Bottom of the lowest band, from local energies, in a body-centred tetragonal lattice with space group I4₁/amd

A particle in the infinite continuum has H = −∇² + V, where

V = −3 C₁
C₁ = cos x cos z − sin y sin z

The coordinates are the phases bᵢ·r of the conventional cell's reciprocal basis, so ∇² = ∂x² + ∂y² + 0.75∂z², with energies in units of ħ²b₁²/2m. Reciprocal vectors G = (h, j, l) have integer entries with h + j + l even, and |G|² = h² + j² + 0.75l². Bound the least energy E₀, which is measured from V's mean.

Bounds are rounded outwards (lower ones down, upper ones up). Percentages come from the printed numbers.

Term by term V ≥ −(3×2) = −6, and subdividing the cell proves V ≥ v = −4.25. To improve on E₀ ≥ −4.25, write H = (∇ + ∇S)†·(∇ + ∇S) + ε, with S real and periodic. Here ε = V + ∇²S − |∇S|² is the local energy of exp(−S). The first term is nonnegative and annihilates exp(−S), so min ε ≤ E₀ ≤ max ε (Barta).

Build S from C₁. Each symmetrized wave C below has −∇²C = tC, so its coefficient in ∇Cᵢ·∇Cⱼ is that in CᵢCⱼ times (tᵢ + tⱼ − t)/2.

wave | t | size at most
C₁ | 1.75 | 2
C₂ = cos 2x − cos 2y | 4 | 2
C₃ = cos x sin y sin 2z | 5 | 1
C₄ = cos 2x cos 2z + cos 2y cos 2z | 7 | 2

C₁² = 1/2 + (1/4) C₂ − C₃ + (1/4) C₄, so |∇C₁|² = 7/8 − (1/16) C₂ + (3/4) C₃ − (7/16) C₄

For S = s₁C₁, ε has mean −0.875 s₁², and its terms include C₁ times −3 − 1.75 s₁.

The coefficient −12/7 would make ∇²S cancel V. Tuned for a term-by-term estimate, S = −0.67 C₁ gives
ε = −0.3927875 − 1.8275 C₁ + 0.02805625 C₂ − 0.336675 C₃ + 0.19639375 C₄.
The waves add up to at most 4.441 in size, so E₀ ≥ −4.84, which is no better than v.

Tuned for the true minimum, S = −0.91 C₁ gives
ε = −0.7245875 − 1.4075 C₁ + 0.05175625 C₂ − 0.621075 C₃ + 0.36229375 C₄.
At (0, π/2, 0), ε ≈ −2.03, and subdivision proves −2.10 ≤ ε ≤ 2.0 everywhere.

Since min ε is concave in S, it can be maximized numerically, and then proved by subdivision. The listed waves join S in order of their terms' sizes in the last ε above. The shortfall is measured from the upper end of −1.6446 ≤ E₀ ≤ −1.6445, which Ritz's method and a Schur complement give in 789 fully symmetric functions (the ground state is positive, so it has that symmetry).

waves in S | rounded coefficient of C₁ | E₀ ≥ | relative shortfall | time
C₁ | −0.91 | −2.093 | 27% | 49 ms
+ C₃, C₄ | −1.1 | −1.780 | 8.2% | 0.7 s
+ C₂ | −1.1 | −1.770 | 7.6% | 1.5 s
+ 4 more from the previous row's ε | −1.2 | −1.688 | 2.6% | 0.5 s
+ 8 more from the previous row's ε | −1.3 | −1.658 | 0.82% | 0.8 s

Add one wave to C₁ and optimize again. C₂ with a rounded coefficient of −0.045 gives E₀ ≥ −2.061 (removing 7.1% of the shortfall) and C₄ with 0.044 gives −2.014 (18%). C₃ removes little or nothing.

Second-order perturbation theory gives −3²×(1/2)/1.75 ≈ −2.571, which is provably too low, by about 56% of |E₀|.